Temple's bound by hand for the lowest S level of charges −2, −1, +5 with masses 1, 2, 18

Particles 1, 2 and 3 have charges −2, −1, +5 and masses 1, 2, 18, and move in continuous space. With ħ = 1,
H = p₁²/2 + p₂²/4 + p₃²/36 − 10/r₁ − 5/r₂ + 2/r₁₂,
where r₁ and r₂ are measured from particle 3 and p₃ = −p₁ − p₂.
The S sector has L = 0 and even parity. Its continuum starts at E∞ = −47.36842105…, the 1s energy of the pair (1, 3), whose reduced mass is about 0.9474. Enclose its lowest level E₁ with a single exponential, relative to the binding energy B = E∞ − E₁.

Bounds are rounded outwards (lower ones down, upper ones up). Gaps and the final percentages come from the printed numbers.

Removing the recoil. Particle 3's kinetic energy and a share of particle 1's attraction form a hydrogenic problem, so p₃²/36 − 0.526/r₁ ≥ −18 × 0.526²/2. That leaves an atom with a fixed centre:
H ≥ H′ = p₁²/2 + p₂²/4 − 9.474/r₁ − 5/r₂ + 2/r₁₂ − 2.49008…

The next level. Removing the positive term 2/r₁₂ lowers the first levels to −72.368… (1s1s), −53.618… (1s2s) and −50.146… (1s3s). On 1s1s and 1s2s, r₁₂ has the matrix D ≈ [0.2249, −0.04430; −0.04430, 0.6239], and by Cauchy–Schwarz 1/r₁₂ is at least the operator that is D⁻¹ on them and 0 elsewhere (Bazley's projection). Adding 2D⁻¹ to their energies gives [−63.349, 0.640; 0.640, −50.367], with eigenvalues −63.380 and −50.336. 1s3s and the higher states stay put, so, rounding down, E₂ ≥ −50.34. With no level in between, (H − E₁)(H + 50.34) ≥ 0, which is Temple's E₁ ≥ ⟨H⟩ − σ²/(−50.34 − ⟨H⟩) for a state with ⟨H⟩ < −50.34 and variance σ².

An uncorrelated function. Take φ = exp(−9r₁ − 8.5r₂), with θᵢ the angle at particle i:
Hφ/φ = −4523/72 − 0.5/r₁ − 5/(18r₂) + 2/r₁₂ − 4.25 cos θ₃.
Here ⟨1/r₁⟩ = 9, ⟨1/r₂⟩ = 8.5, ⟨1/r₁₂⟩ ≈ 5.46339 and ⟨cos θ₃⟩ = 0, so ⟨H⟩ ≈ −62.8194 − 4.5000 − 2.3611 + 10.9268 = −58.7537, which rounds up to −58.753. Also ⟨1/r₁₂²⟩ ≈ 50.9500, ⟨1/r₁²⟩ = 162, ⟨1/(r₁r₁₂)⟩ = 71604/1225, ⟨1/r₂²⟩ = 144.5, ⟨1/(r₂r₁₂)⟩ = 137853/2450, ⟨cos² θ₃⟩ = 1/3 and ⟨cos θ₃/r₁₂⟩ = 46818/42875. The covariances of 1/r₁, 1/r₂, 1/r₁₂ and cos θ₃ are
[81.0000, 0, 9.28173, 0; 0, 72.2500, 9.82772, 0; 9.28173, 9.82772, 21.1014, 1.09197; 0, 0, 1.09197, 0.333333].
Weighted by the coefficients in Hφ/φ, the diagonal gives 20.250 + 5.575 + 84.406 + 6.021 and the cross terms −48.047, so σ² ≈ 68.205. Subtracting 68.205/8.413 gives −66.87 ≤ E₁ ≤ −58.753.

A correlated function. Take φ = exp(−9.5r₁ − 8.5r₂ + 0.65r₁₂):
Hφ/φ ≈ −68.018 + 1/(36r₁) − 5/(18r₂) + 1.025/r₁₂ + 6.175 cos θ₁ + 2.7625 cos θ₂ − (323/72) cos θ₃.
Here ⟨1/r₁⟩ ≈ 9.105, ⟨1/r₂⟩ ≈ 8.058, ⟨1/r₁₂⟩ ≈ 5.130, ⟨cos θ₁⟩ ≈ 0.6084, ⟨cos θ₂⟩ ≈ 0.6800 and ⟨cos θ₃⟩ ≈ −0.04653, so ⟨H⟩ ≈ −68.018 + 0.253 − 2.238 + 5.258 + 3.757 + 1.879 + 0.209 = −58.9. The covariances of 1/r₁, 1/r₂, 1/r₁₂, cos θ₁, cos θ₂ and cos θ₃ are
[84.7, −0.660, 8.63, −1.36, 1.01, 0.104; −0.660, 66.5, 9.64, 1.01, −1.23, 0.0839; 8.63, 9.64, 18.1, −0.431, −0.482, 1.01; −1.36, 1.01, −0.431, 0.202, −0.0507, −0.160; 1.01, −1.23, −0.482, −0.0507, 0.168, −0.129; 0.104, 0.0839, 1.01, −0.160, −0.129, 0.329].
Weighted by the coefficients in Hφ/φ, the diagonal gives 0.07 + 5.1 + 19.0 + 7.7 + 1.3 + 6.6 and the cross terms −13.8, so σ² ≈ 26.0. Subtracting 26.0/8.56 gives −61.94 ≤ E₁ ≤ −58.90.

For scale, a separate calculation with 91 Hylleraas terms gives −59.13460 ≤ E₁ ≤ −59.13439, whose upper end gives B ≈ 11.8. These are several choices of exp(−αr₁ − βr₂ + γr₁₂), some tuned on a coarse grid:
choice | α, β, γ | E₁ ≤ | σ² | E₁ ≥ | gap/B
hydrogenic | 9.4736…, 9, 0 | −58.33 | 79.7 | −68.31 | 0.85
tuned for ⟨H⟩ at γ = 0 | 9, 7.5, 0 | −58.91 | 77.1 | −67.91 | 0.76
tuned for Temple at γ = 0 | 9, 8.5, 0 | −58.753 | 68.205 | −66.87 | 0.69
tuned for ⟨H⟩ | 9, 8, 0.3 | −58.97 | 48.3 | −64.57 | 0.47
tuned for Temple | 9.5, 8.5, 0.65 | −58.90 | 26.0 | −61.94 | 0.26
exact cusps | 9.4736…, 9, 4/3 | −58.46 | 60.8 | −65.95 | 0.63

One more term, ψ = (1 + t f) exp(−9.5r₁ − 8.5r₂ + 0.65r₁₂), with t chosen for the lower bound:
f | t | E₁ ≤ | σ² | E₁ ≥ | gap/B
r₁₂² | −0.52 | −58.85 | 22.6 | −61.51 | 0.23
r₁r₂ cos θ₃ | 2 | −59.00 | 15.42 | −60.79 | 0.15
(r₁ − r₂)² | 0.24 | −58.92 | 24.9 | −61.83 | 0.25
r₂² | 2.3 | −58.93 | 23.63 | −61.69 | 0.23
The table leaves out f = r₁₂, r₁r₂, r₁, r₂ and (r₁₂ − r₂), each of which removes under 3% of the lower bound's error. For f = r₁r₂ cos θ₃, in Lehmann's form, E₁ ≥ −50.34 + ‖(H + 50.34)ψ‖²/⟨ψ|H + 50.34|ψ⟩ ≈ −50.34 − (99.26 − 8.804t + 2.089t²)/(8.562 + 0.08790t − 0.03010t²), which at t = 2 is at least −60.79.

Measured from −59.13439, that function's upper bound is 1.1% of B higher and its lower bound 14% lower, against 110% without repulsion. Bazley's small matrix itself gives E₁ ≥ −63.39, which is 36% lower.